Three-photon Rabi model with a Kerr term: which of two sectors lies lower

A doublet (σz = ±1, σ₊ = σ₋† = |↑⟩⟨↓|) couples to an untruncated oscillator a. In units of a's quantum,
H = a†a + σz + 0.5a†²a² + 0.05(a³ + a†³)(σ₊ + σ₋).
E₁ is the lowest energy among the states that H connects to |0,↓⟩ (no quanta), and E₂ the same for |1,↓⟩. Enclose E₂ − E₁.

Bounds are rounded outwards (lower ones down, upper ones up), and pivots are rounded down. Gaps come from the printed numbers.

First sector. a³σ₊ annihilates |0,↓⟩, and a†³σ₊ and a†³σ₋ alternately generate |0,↓⟩, |3,↑⟩, |6,↓⟩, |9,↑⟩, |12,↓⟩, …. In this chain d(n) = ⟨n|H|n⟩ and β(n) = ⟨n−1|H|n⟩², counting sites from 0.
|6j,↓⟩: d(2j) = 6j − 1 + 0.5(6j)(6j−1) = 18j² + 3j − 1, β(2j) = 0.0025(6j)(6j−1)(6j−2).
|6j+3,↑⟩: d(2j+1) = (6j+3) + 1 + 0.5(6j+3)(6j+2) = 18j² + 21j + 7, β(2j+1) = 0.0025(6j+3)(6j+2)(6j+1).
Thus d = −1, 7, 20, 46, 77, 121, 170, 232, … and β = 0, 0.015, 0.3, 1.26, 3.3, 6.825, 12.24, 19.95, ….

Second sector. a³σ₊ annihilates |1,↓⟩, and a†³σ₊ and a†³σ₋ alternately generate |1,↓⟩, |4,↑⟩, |7,↓⟩, |10,↑⟩, |13,↓⟩, ….
|6j+1,↓⟩: d(2j) = (6j+1) − 1 + 0.5(6j+1)(6j) = 18j² + 9j, β(2j) = 0.0025(6j+1)(6j)(6j−1).
|6j+4,↑⟩: d(2j+1) = (6j+4) + 1 + 0.5(6j+4)(6j+3) = 18j² + 27j + 11, β(2j+1) = 0.0025(6j+4)(6j+3)(6j+2).
Thus d = 0, 11, 27, 56, 90, 137, 189, 254, … and β = 0, 0.06, 0.525, 1.8, 4.29, 8.4, 14.535, 23.1, ….

In the first sector, ψ = (50, −1) has Σψ² = 2501 and Σdψ² = −2500 + 7 = −2493, and the links subtract 2(50√0.015) ≥ 12.2, so ⟨H⟩ ≤ (−2493 − 12.2)/2501 ≤ −1.001. For any weight q > 0, a link can lower the energy by at most qψ(n)² + (β/q)ψ(n−1)², by a completed square. So H ≥ diag R, with R(n) = d(n) − q(n) − β(n+1)/q(n+1) and q(0) = 0. In the second sector, q(2j) = 0.5(6j+1)(6j) and q(2j+1) = 0.5(6j+4)(6j+3) give
R(2j) = 18j² + 9j − 0.5(6j+1)(6j) − 0.005(6j+2) = 5.97j − 0.01,
R(2j+1) = 18j² + 27j + 11 − 0.5(6j+4)(6j+3) − 0.005(6j+5) = 5.97j + 4.975.
Beyond site 3, R(n) ≥ R(4) = 11.93 ≥ x = −0.007, so there the pivots of H − x, eliminated inwards by p(n) = d(n) − x − β(n+1)/p(n+1), are at least q(n). From q(4) = 78, rounding down:
p(3): 56.007 − 4.29/78 → 55.952
p(2): 27.007 − 1.8/55.952 → 26.974
p(1): 11.007 − 0.525/26.974 → 10.987
p(0): 0.007 − 0.06/10.987 → 0.001
All are positive, so E₂ ≥ −0.007 > −1.001 ≥ E₁.

Conversely, for E₂, ψ = (50, −1) has Σψ² = 2501 and Σdψ² = 11 = 11, and the links subtract 2(50√0.06) ≥ 24.4, so ⟨H⟩ ≤ (11 − 24.4)/2501 ≤ −0.005. For E₁, q(2j) = 0.5(6j)(6j−1) and q(2j+1) = 0.5(6j+3)(6j+2) give
R(2j) = 18j² + 3j − 1 − 0.5(6j)(6j−1) − 0.005(6j+1) = 5.97j − 1.005,
R(2j+1) = 18j² + 21j + 7 − 0.5(6j+3)(6j+2) − 0.005(6j+4) = 5.97j + 3.98.
Beyond site 3, R(n) ≥ R(4) = 10.935 ≥ x = −1.003, and from q(4) = 66:
p(3): 47.003 − 3.3/66 → 46.953
p(2): 21.003 − 1.26/46.953 → 20.976
p(1): 8.003 − 0.3/20.976 → 7.988
p(0): 0.003 − 0.015/7.988 → 0.001
Hence 0.994 ≤ E₂ − E₁ ≤ −0.005 + 1.003 = 0.998.

With more digits, and the two gaps' sum relative to the splitting of about 0.996:
last site kept | E₁ | E₂ | both gaps/splitting | decided | time
1 | [−1.0018793, −1.0018745] | [−0.005465, −0.005451] | 1.9e-5 | yes | 9 ms
2 | [−1.0018779180, −1.0018779122] | [−0.005461501, −0.005461486] | 2.1e-8 | yes | 9 ms
3 | [−1.0018779166, −1.0018779165] | [−0.0054614976, −0.0054614975] | 2.0e-10 | yes | 9 ms
So 0.9964164189 ≤ E₂ − E₁ ≤ 0.9964164191 from the last row, against 1 without the coupling. The last row's upper states have ⟨a†a⟩ ≈ 7.06e-4 and ⟨σz⟩ ≈ −1.000, against ⟨a†a⟩ ≈ 1.00 and ⟨σz⟩ ≈ −0.999 (uncertified).

With the couplings scaled by λ:
λ | E₂ − E₁
0.25 | [0.999, 1.000]
0.5 | [0.999, 1.000]
0.75 | [0.997, 0.998]
1 | [0.996, 0.997]
1.25 | [0.994, 0.995]
1.5 | [0.991, 0.992]
2 | [0.985, 0.986]